Rotational levels of ⁴⁰Ca⁷⁹Br up to J = 80

For the ²Σ⁺ state of ⁴⁰Ca⁷⁹Br, with electron spin ignored, let ρ = r/(2.649 Å) > 0 be the scaled bond length and z = 1 − 1/ρ. At rotational quantum number J, in cm⁻¹,

H_J = 0.09055(−d²/dρ² + J(J + 1)/ρ²) + V, V = 212300z² − 263000z³ − 183000z⁴ + 468000z⁵ + 11000000z⁶.

The constant B = 0.09055 belongs to the reduced mass 26.529 u. V was fitted to CCSD(T)/def2-TZVPP energies from 2.37 to 2.97 Å (rms error 0.7 cm⁻¹ about its unrounded minimum) and made to keep a single well outside that range; the rounded numbers define H_J.

Bound the lowest eigenvalue E(J) for J ≤ 80, and the rotational constant B₀ = 0.09055⟨1/ρ²⟩ of the J = 0 state. All claims are about this model, not about experiment.

Bounds, including the coefficients of linear ones, the range of B₀'s percentage change and any figure marked "at least", are rounded outwards (lower ones down, upper ones up). Gaps and percentages come from the printed numbers.

By Sturm's theorem V ≥ 173200z² for all z < 1. The right side is Kratzer's potential, 173200/ρ² − 346400/ρ + 173200. Its 1/ρ² term joins the centrifugal one, leaving a Coulomb problem at any J. With g = 173200/0.09055 = 1912755.38 and n = ½ + √(g + (J + ½)²),

E(J) ≥ 173200·(1 − g/n²).

At J = 0, n = 1383.524090 and E ≥ 125.1; at J = 80, n = 1385.864802 and E ≥ 709.3. The curve 174000(z − 0.0005)² − 1, also under V and with its own g = 1921590.28, gives a lower bound β on the next level when n is raised by 1.

Trial functions ρ^p exp(−bρ) have rational moments. For J = 0 take p = 1529.9 and b = 1528, so that (3059.8 − k)⟨zᵏ⁺¹⟩ = (3.8 − 2k)⟨zᵏ⟩ + k⟨zᵏ⁻¹⟩ and ⟨z⟩ = 0.00124, ⟨z²⟩ = 0.000327656, ⟨z³⟩ = 7.909×10⁻⁷, ⟨z⁴⟩ = 3.21×10⁻⁷, ⟨z⁵⟩ = 5.94×10⁻¹⁰ and ⟨z⁶⟩ = 5.24×10⁻¹⁰. The kinetic energy is 0.09055·1528²/3058.8 = 69.1169 and ⟨V⟩ = 69.5615 − 0.2080 − 0.0587 + 0.0003 + 0.0058. The sum ε, rounded up below, is an upper bound, and with the variance σ² Temple's lower bound is ε − σ²/(β − ε).

J | Kratzer's bound | p | b | ε | σ² | β | Temple's bound
0 | 125.1 | 1529.9 | 1528 | 138.418 | 14.3 | 374.6 | 138.356
20 | 163.1 | 1529.2 | 1527 | 176.359 | 14.3 | 412.4 | 176.297
40 | 273.4 | 1528 | 1525 | 286.490 | 14.4 | 522.3 | 286.429
60 | 455.6 | 1524.3 | 1520 | 468.586 | 14.6 | 703.9 | 468.523
80 | 709.3 | 1524.15 | 1518 | 722.270 | 14.4 | 956.9 | 722.208

At J = 80 the gap between the bounds, relative to the rotational energy 583.9, is 2.2% with Kratzer's curve (300 ms) and 0.011% with Temple's (90 ms, given β). Mixing in the powers ρ^(p−2) to ρ^(p+2) gives [722.252164, 722.252185], or 3.6×10⁻⁶% (5 ms, given β, p and b), and with ρ^(p−4) to ρ^(p+4) the gap is 1.7×10⁻⁷% (7 ms). Those nine functions give 138.400312 ≤ E(0) ≤ 138.400313, 176.341106 ≤ E(20) ≤ 176.341107, 286.472655 ≤ E(40) ≤ 286.472656, 468.568245 ≤ E(60) ≤ 468.568246 and 722.252181 ≤ E(80) ≤ 722.252182.

H_J is linear in λ = J(J + 1), so E is a minimum of linear functions and concave in λ. It lies above the chord from λ = 0 to 6480, and below the line given by the J = 0 trial function, whose ⟨1/ρ²⟩ is 3056²/(3059.8·3058.8). For all 81 values of J at once,

138.4 + 0.0901005λ ≤ E(J) ≤ 138.418 + 0.0903548λ.

At J = 40 (λ = 1640) this reads 286.16482 ≤ E ≤ 286.599872. The chord loses 0.31 there, against 13 for Kratzer's curve.

B₀ is the slope at λ = 0, so it lies between the slopes of the chords on either side. The operator is just as well defined for the unphysical λ = ±¼. Thirteen functions give E ≥ 138.3777241522 at λ = −¼, E ≤ 138.4003120238 at 0 and E ≥ 138.4228998904 at ¼, so 0.090351466 ≤ B₀ ≤ 0.090351487. Zero-point motion thus changes the rotational constant of ⁴⁰Ca⁷⁹Br by −0.2193% to −0.2192%. Dunham's first-order estimate, with ω = 2√(0.09055·212300) and a₁ = −263000/212300 − 2, is B + 3B²(1 + a₁)/ω = 0.0903514057, too low by at least 6.0×10⁻⁸.

Concavity also makes the rigid rotor E(0) + B₀λ an upper bound. Its certified excess, beside the usual centrifugal estimate (0.09055²/212300)λ², is:

J | excess | estimate
20 | [0.006820, 0.006832] | 0.00681280
40 | [0.104060, 0.104097] | 0.103876
60 | [0.518431, 0.518511] | 0.51736
80 | [1.62562, 1.62577] | 1.62172

At J = 80 the estimate is too low by at least 0.0038.

Gaps and ratios use the printed bounds unless stated. Intermediate decimals and uncertified values are each rounded from full precision.